Moment bounds for two spin-3/2 ions joined by a ligand at 80°

The cluster has eight orbitals and 10 electrons, with model parameters in eV:
- ions A and B: orbitals d₁, d₂ and d₃ at ε = −8.8; U = 5, J = 0.8
- ligand L: orbitals x and y at ε = −8; U = 4, J = 0.8
Each atom has Σ εᵢnᵢ + U Σ nᵢ↑nᵢ↓, plus Kanamori's (U − 5J/2)nᵢnⱼ − 2J Sᵢ·Sⱼ + J(c†ᵢ↑c†ᵢ↓cⱼ↓cⱼ↑ + h.c.) for each pair of its orbitals. The hopping −t Σσ (c†ᵢσ cⱼσ + h.c.) has t = 0.64 for A(d₁)–L(x); t = −0.64 for B(d₁)–L(x); t = 0.77 for A(d₁)–L(y) and B(d₁)–L(y); t = 0.1 for A(d₁)–B(d₁).

E(S) is this finite model's lowest energy with total spin S, measured from −53.2 eV, the rounded minimum without hopping. Do high-degree operators on single atoms or bilinears between atoms give the better lower bound?

Bounds are rounded outwards (lower ones down, upper ones up). Gaps and percentages come from the printed numbers, and those marked ≤ are rounded up.

Writing n(s) for n electrons with spin s, the interacting atoms have these lowest energies at and near their fillings:
- A and B: 2(0) at −13.4; 2(1) at −15; 3(1/2) at −16.2; 3(3/2) at −18.6; 4(0) at −14; 4(1) at −15.6
- L: 2(0) at −12.8; 2(1) at −14.4; 3(1/2) at −16; 4(0) at −16

Without hopping, a lowest state has 3(3/2) on A, 4(0) on L and 3(3/2) on B, at −18.6 − 16 − 18.6. With it, numerical eigenvectors give E(0) ≤ −0.5941, E(1) ≤ −0.59508, E(2) ≤ −0.59687 and E(3) ≤ −0.59956. For certified lower bounds we minimize ⟨H⟩ over symmetric moments that make ⟨X†Y⟩ positive semidefinite for X and Y in one list for the whole cluster, in a state annihilated by Σnᵢ − 10, by the total Sᶻ − S and S⁺, and by operators that lead to an impossible sector. The list always has 1, c, c† and the bilinears within each atom.

One route adds the bilinears between atoms, which gives the D, Q and G conditions. The other makes each interacting atom's density matrix positive, and adds the spin-½ parts of its cubic operators c†cc and quintic ones c†c†ccc, with adjoints, in which just one orbital, a hopping one, appears an odd number of times. For example, with A's orbitals numbered in order, the commutator of c₁↑ with that atom's energy is −8.8c₁↑ + 5n₁↓c₁↑ + 2.6n₂↑c₁↑ + 3.4n₂↓c₁↑ − 0.8S⁻₂c₁↓ + 0.8c†₁↓c₂↓c₂↑ + 2.6n₃↑c₁↑ + 3.4n₃↓c₁↑ − 0.8S⁻₃c₁↓ + 0.8c†₁↓c₃↓c₃↑. Spin dressing adds Sᶻc↑ + S⁻c↓, with an ion's spin and another atom's hopping electron.

constraints | moments for each S | seconds | E(1) ≥ | E(2) ≥ | E(3) ≥ | gap/|E(2)|
atomic density matrices | 249, 249, 249 | 0.8 | −0.718 | −0.6904 | −0.6083 | 16%
those + cubic | 489, 489, 489 | 2.4 | −0.6379 | −0.6234 | −0.59957 | 4.4%
those + cubic + quintic | 1769, 1769, 1769 | 66 | −0.6343 | −0.6219 | −0.59957 | 4.2%
DQG | 364, 364, 364 | 1.2 | −0.5969 | −0.59695 | −0.59957 | ≤0.02%
DQG + atomic density matrices | 447, 447, 447 | 3.5 | −0.5967 | −0.59695 | −0.59957 | ≤0.02%
both routes | 1887, 1887, 1887 | 79 | −0.5966 | −0.59692 | −0.59957 | ≤0.01%
both + spin dressing | 2343, 2343, 2343 | 137 | −0.59540 | −0.59692 | −0.59957 | ≤0.01%

For the quintet, which hopping takes down to −0.597 eV, DQG ends within 0.08 meV, while the atomic route leaves 25.03 meV. The trial states put the quintet 2.69 meV above the septet, and the table proves at least 2.64 meV. These are some uncertified optimal moments for S = 2, each rounded on its own, where a hop is Σσ (c†c + h.c.).

mean of | first row | with cubic | DQG | last row | trial state, symmetrized
electrons in A(d₁) | 1.000 | 1.065 | 1.079 | 1.079 | 1.079
electrons in A(d₂) | 1.052 | 1.011 | 1.000 | 1.000 | 1.000
electrons in L(x) | 1.886 | 1.925 | 1.935 | 1.935 | 1.935
electrons in L(y) | 1.906 | 1.898 | 1.907 | 1.907 | 1.907
electrons in B(d₁) | 1.000 | 1.065 | 1.079 | 1.079 | 1.079
electrons in B(d₂) | 1.052 | 1.011 | 1.000 | 1.000 | 1.000
spin squared on A | 3.567 | 3.595 | 3.612 | 3.612 | 3.612
spin squared on B | 3.567 | 3.595 | 3.612 | 3.612 | 3.612
hop A(d₁)–L(x) | 0.543 | 0.383 | 0.349 | 0.348 | 0.348
hop A(d₁)–L(y) | 0.365 | 0.425 | 0.409 | 0.409 | 0.409
hop A(d₁)–B(d₁) | 0.584 | 0.093 | 0.031 | 0.032 | 0.031
hop L(x)–B(d₁) | −0.543 | −0.383 | −0.349 | −0.348 | −0.348
spin product of A and B | −0.701 | −0.687 | −0.714 | −0.713 | −0.714

Scaling every hopping changes the comparison as follows, leaving out S = 3 (within 1 meV throughout).

S | factor | E(S) ≤ | with cubic | gap | DQG | gap
1 | 0.25 | −0.041549 | −0.04197 | 1.0% | −0.041560 | ≤0.03%
1 | 0.5 | −0.16190 | −0.1660 | 2.5% | −0.16207 | 0.11%
1 | 2 | −1.9294 | −2.203 | 14% | −1.9400 | 0.55%
1 | 4 | −6.2450 | −6.750 | 8.1% | −6.405 | 2.6%
2 | 0.25 | −0.041522 | −0.04188 | 0.86% | −0.041524 | ≤0.01%
2 | 0.5 | −0.16202 | −0.1651 | 1.9% | −0.16204 | ≤0.02%
2 | 2 | −1.93926 | −2.101 | 8.3% | −1.93989 | 0.032%
2 | 4 | −5.9136 | −6.366 | 7.7% | −5.9580 | 0.75%